Temple and Schur bounds for Mn₂Fe₂ as a centred triangle

Sites 1, 4 are Mn²⁺ (s = 5/2); sites 2, 3 are Fe³⁺ (s = 5/2). H = Σ J Sᵢ·Sⱼ over 6 bonds (model values, cm⁻¹):
J = 20 on 2–4
J = 16 on 3–4
J = 10 on 2–3
J = 5 on 1–2
J = 4 on 1–3, 1–4
Bound E(S), the lowest energy of total spin S, and find the ground state's spin.

Bounds are rounded outwards (lower ones down, upper ones up), and the squared elements w and the terms of Schur's sum are rounded up. Errors and differences come from the printed numbers.

With S(…) summing spins, H is H₀ = 10 S₂·S₃ + 16 S(2,3)·S₄ + 4 S₁·S(2,3,4) plus V = S₁·S₂ + 4 S₂·S₄. If S(2,3) and S(2,3,4) have spins a and b, H₀ has Kambe's levels ε = −3 a(a+1) + 6 b(b+1) + 2 S(S+1) − 175. Piece by piece,
  S₂·S(1,4) ≥ −(5/2)×(5 + 1) = −15
  3 S₂·S₄ ≥ −3×(5/2)×(5/2 + 1) = −26.25
Pairs in several pieces get their full J: 3 + 1 = 4 on 2–4. So V ≥ −15 − 26.25 = −41.25.

By Weyl, a sector's nth level is at least its nth ε − 41.25; ρ is this bound for n = 2. Its first Kambe state has ⟨H⟩ = η ≥ E, where each bond of V adds J × projection factors × the dot product of the groups it joins. V's squared elements w to other states follow from 6j symbols, and only nonzero ones are listed. Temple gives E ≥ η − Σw/(ρ − η) if η < ρ. The Schur complement gives E ≥ L if L < ρ and Σ w/(ε − 41.25 − L) ≤ η − L.

S = 0, 6 multiplets: (a, b) = (5, 5/2) at ε = −212.5, (4, 5/2) at −182.5, (3, 5/2) at −158.5, (2, 5/2) at −140.5, …
  η = −212.5 + 1×(6/7)×(−35/4) + 4×(1/2)×(−15) = −250, and ρ = −223.75.
  To (4, 5/2) at −182.5: w = (1 − 4)²×275/144 < 17.19
  Temple: E ≥ −250 − 17.19/26.25 ≥ −250.655.
  Schur: L = −250.64 works, as 17.19/26.89 ≤ 0.6393 ≤ 0.64.

S = 1, 15 multiplets: (a, b) = (4, 3/2) at ε = −208.5, (5, 5/2) at −208.5, (3, 3/2) at −184.5, (4, 5/2) at −178.5, …
  η = −208.5 + 1×(−21/4) + 4×(1/2)×(−25/2) = −238.75. The lowest ε is degenerate, so Weyl's E ≥ −249.75 stands.

S = 2, 21 multiplets: (a, b) = (4, 3/2) at ε = −200.5, (5, 5/2) at −200.5, (3, 1/2) at −194.5, (2, 1/2) at −176.5, …
  η = −200.5 + 1×(−13/4) + 4×(1/2)×(−25/2) = −228.75. The lowest ε is degenerate, so Weyl's E ≥ −241.75 stands.

Diagonalization certifies −250.40773 ≤ E(0) ≤ −250.40772. Errors from that upper end, relative to η − E ≈ −250 + 250.40772 = 0.40772, with Schur and Ritz keeping the lowest Kambe states exactly:
  Weyl: ≥ −253.75 (820%)
  Temple: ≥ −250.655 (61%)
  1 state: ≥ −250.64 (57%), ≤ −250 (100%)
  2 states: ≥ −250.4114 (0.90%), ≤ −250.4006 (1.7%)
  3 states: ≥ −250.40778 (0.015%), ≤ −250.40762 (0.025%)
Second-order perturbation theory, −250 − 17.19/30 ≈ −250.573, is too low by 41% of η − E.

For other spins Weyl gives E(3) ≥ −229.75 from (4, 3/2), E(4) ≥ −213.75 from (4, 3/2), E(5) ≥ −193.75 from (5, 5/2), and no less for the rest. So S = 0 is lowest, by between −249.75 + 250.40772 = 0.65772 and −238.75 + 250.40773 = 11.65773 cm⁻¹.